Weighted clusters for the spin-1/2 ring-exchange model on the pendant-spin octahedral lattice, J = (1, 1), K = −0.2

Spins 1/2 sit on the infinite octahedral lattice with one extra site hanging from every site. Its 3D cell has six sites (A1 to A3, B1 to B3), and A2(−1,0,0) is A2 shifted by (−1,0,0) cells. Each cell's 15 bonds form two symmetry classes:
class 1, J₁ = 1: A1–A2, A1–A2(−1,0,0), A1–A2(0,0,1), A1–A2(−1,0,1), A1–A3, A1–A3(−1,0,0), A1–A3(0,1,0), A1–A3(−1,1,0), A2–A3, A2–A3(0,1,0), A2–A3(0,0,−1), A2–A3(0,1,−1) (making a connected net)
class 2, J₂ = 1: A1–B1, A2–B2, A3–B3 (to the pendant sites, making dimers)
H = Σ J Sᵢ·Sⱼ + K Σ R counts each bond once, with K = −0.2 and ħ = 1. Each cell has a term R on the rings A1–A2(−1,0,1)–A1(0,0,1)–A2(0,0,1), A1–A3(−1,1,0)–A1(0,1,0)–A3(0,1,0) and A2–A3(0,1,−1)–A2(0,1,0)–A3(0,1,0). It is the cyclic permutation of the four spins plus its inverse. Bound the ground-state energy per site, e.

Bounds are rounded outwards (lower ones down, upper ones up). Unless stated otherwise, gaps and percentages come from the printed numbers.

Let c₁, c₂ be the means of ⟨S·S⟩ over each class and r that of ⟨R⟩ over the rings. Then e = 2c₁ + 0.5 c₂ − 0.1 r. One bond has S·S = −3/4, 1/4 at total spin 0, 1, with levels −0.75, 0.25. R lies between −2 and 2. Term by term, e ≥ −(5/2) × 0.75 − (1/2) × 0.4 = −2.0750.

Any state bounds e from above. These repeat a unit along the given cell vectors, perhaps with commuting or disjoint gates on top, so that interval arithmetic can evaluate them on the infinite lattice.
optimized unit | repeated by | e ≤
six unentangled spins | (1,0,0) (0,1,0) (0,0,1) | −0.3875 + 10⁻⁶
one 12-site cluster | (1,1,0) (1,0,1) (0,1,1) | −0.4825
two 11-site and two 1-site clusters joined by four 4-site gates | (1,0,1) (1,0,−1) (0,2,0) | −0.4951

For Anderson's cluster bound, spread one cell's total couplings, 12 for c₁, 3 for c₂ and −0.6 for r, over the matching terms in a cluster, to make an operator W. Averaged over its symmetry copies, ⟨W⟩ = 6e in the ground state, so e ≥ λ/6 for its lowest eigenvalue λ. The weights can be tuned, and other terms added with weights that cancel over equivalent places, since neither changes that average. These are six of 29 clusters tried with tuned weights, each the best trade-off of bound and simplicity in its size range, except IV, picked as a weaker contrast:
I, a class-1 square with three of its 20 neighbours: A1, A2, A1(0,0,−1), A2(−1,0,0), B2(−1,0,0), B1, B1(0,0,−1)
II, a class-1 square with five of its 20 neighbours: A1, A2, A1(0,0,−1), A2(−1,0,0), B2(−1,0,0), A3(−1,0,0), A3(−1,1,0), A3(−1,0,−1), A3(−1,1,−1)
III, a class-1 square with seven of its 20 neighbours: A1, A2, A1(0,0,−1), A2(−1,0,0), B2(−1,0,0), A3(−1,0,0), A3(−1,1,0), A3(−1,0,−1), A3(−1,1,−1), A1(−1,0,0), A1(−1,0,−1)
IV, a class-1 triangle with nine of its 18 neighbours: A1, A2, A3, B1, B2, B3, A1(0,−1,0), A1(0,0,−1), A2(−1,0,0), A2(0,−1,0), A3(−1,0,0), A3(0,0,−1)
V, a class-1 triangle with ten of its 18 neighbours: A1, A2, A3, A2(0,0,1), A1(1,0,0), A3(0,1,0), A1(0,−1,0), A3(−1,0,0), A2(−1,0,0), A2(0,−1,0), A1(0,0,−1), A3(0,0,−1), B2
VI, A1 with its nine neighbours and six further sites: A1, B1, A2, A3, A2(−1,0,0), A2(0,0,1), A3(−1,0,0), A3(0,1,0), A2(−1,0,1), A3(−1,1,0), A1(1,0,0), A1(−1,0,0), A1(0,1,0), A1(0,−1,0), A1(0,0,1), A1(0,0,−1)

The table has certified lower bounds on e, with the number of free weights in brackets. The gap is from a row's best bound to the best trial state's energy, relative to 0.4701, that state's depth below the infinite-temperature energy −0.025.
cluster | sites | bonds by class | equal weights | tuned weights | added pair terms | added four-site terms | gap | seconds
I | 7 | 4+3 | −1.2319 | −1.2299 (2) | −1.2285 (6) | −1.2285 (27) | 156% | 0.1
II | 9 | 12+1 | −0.8160 | −0.7286 (3) | −0.6984 (7) | −0.6595 (27) | 35% | 0.5
III | 11 | 18+1 | −0.8848 | −0.6666 (5) | −0.6366 (14) | −0.6091 (150) | 24% | 21
IV | 12 | 15+3 | −0.8225 | −0.6874 (3) | −0.6869 (5) | −0.6647 (58) | 36% | 3
V | 13 | 24+1 | −0.8252 | −0.6591 (14) | −0.6462 (32) | not run | 32% | 4
VI | 16 | 32+1 | −0.7858 | −0.6223 (3) | −0.6084 (8) | not run | 24% | 11
On VI, tuned weights close 56% of the gap from −0.7858 and added pair terms 4.8%. The 11 sites of III beat the 12 of IV by 0.0556.

Number the sites of VI from 1 to 16. Each row's terms share its weight evenly.
for | terms | equal weight | mean in a ground state of that W | tuned weight
c₁ | 1–3, 1–4, 1–5, 1–6, 1–7, 1–8, 1–9, 1–10 | 3 | −0.056 | 9.63
c₁ | 3–4, 3–8, 4–6, 5–7, 5–10, 6–8, 7–9, 9–10 | 3 | −0.223 | 2.14
c₁ | 3–11, 4–11, 5–12, 6–11, 7–12, 8–11, 9–12, 10–12 | 3 | −0.192 | 0.04
c₁ | 3–16, 4–14, 5–16, 6–15, 7–14, 8–13, 9–15, 10–13 | 3 | −0.430 | 0.19
c₂ | 1–2 | 3 | −0.699 | 3
r | 1–9–15–6, 1–10–13–8, 14–7–1–4, 16–5–1–3 | −0.6 | −0.143 | −0.6
Equal weights let c₁ be −0.430 on 3–16 but −0.056 on the equivalent 1–3. Tuning gives these two terms the weights 0.024 and 1.2, and both means become −0.148 in a mixture of the tuned W's lowest states. For total Sᶻ = 0, 1, 2, 3, 4, W's lowest levels are −3.7337, −3.7337, −3.7334, −3.7334, −3.7281, and no other sector goes below the least of them. With these rounded weights, interval Cholesky factorization proves W ≥ −3.7337, so e ≥ −0.6223.

That optimum still tells apart operators that the lattice makes equivalent. Added terms equalize the sets (a), (b) and (c) in turn, each the best of up to four tried, using three of the five further free weights.
set | added terms | mean just before its turn | weight
(a) | S·S on 1–13, 1–14, 1–15, 1–16 | 0.065 | −1.17
(a) | S·S on 3–5, 4–7, 6–9, 8–10 | 0.212 | 1.17
(b) | S·S on 3–7, 3–10, 4–5, 4–9, 5–8, 6–7, 6–10, 8–9 | 0.041 | 0.75
(b) | S·S on 3–13, 3–14, 4–15, 4–16, 5–13, 5–14, 6–13, 6–14, 7–15, 7–16, 8–15, 8–16, 9–13, 9–14, 10–15, 10–16 | −0.155 | −0.75
(c) | S·S on 1–11, 1–12 | 0.158 | −0.39
(c) | S·S on 3–6, 4–8, 5–9, 7–10 | 0.223 | 0.39
The six earlier weights are now 10.71, 1.65, −0.06, −0.3, 3, −0.6. With this rounding, W ≥ −3.6513, so e ≥ −0.6086, a gain of 0.0137. With unrounded weights, the three steps bring 25%, 59% and 16% of the gain. The table's −0.6084 comes from a separate certificate, with all eight free weights tuned to seven decimals.

The best lower bound is the table's entry for VI with added pair terms, whose certificate isn't printed. So −0.6084 ≤ e ≤ −0.4951, which is 0.1076 to 0.2209 below the unentangled state's −0.3875.
uncertified mean | optimum of cluster VI | best trial state | difference × coefficient in e
c₁ | −0.1592 | −0.1145 | 0.0894
c₂ | −0.4758 | −0.5050 | −0.0146
r | 0.5213 | 0.1364 | 0.0385
The last column adds up to 0.1133, which is cluster VI's gap.

Retuning cluster V, without added terms, at other values of K gives these bounds, beside its uncertified means:
K | e ≥ | c₁ | c₂ | r
−0.8 | −0.9840 | −0.14 | −0.39 | 1.26
−0.6 | −0.8617 | −0.15 | −0.41 | 1.18
−0.4 | −0.7499 | −0.16 | −0.45 | 1.03
0 | −0.6071 | −0.17 | −0.53 | 0.05
0.2 | −0.6603 | −0.17 | −0.49 | −0.74
0.6 | −0.8516 | −0.16 | −0.40 | −1.11
Used as a trial state at another K, the original ground state has energy e + (0.5 r)(K + 0.2), which can't be below that row's bound. Since e ≤ −0.4951, K = 0.2 gives r ≥ (−0.6603 + 0.4951)/0.2 ≥ −0.826 and K = −0.8 gives r ≤ (−0.9840 + 0.4951)/(−0.3) ≤ 1.630.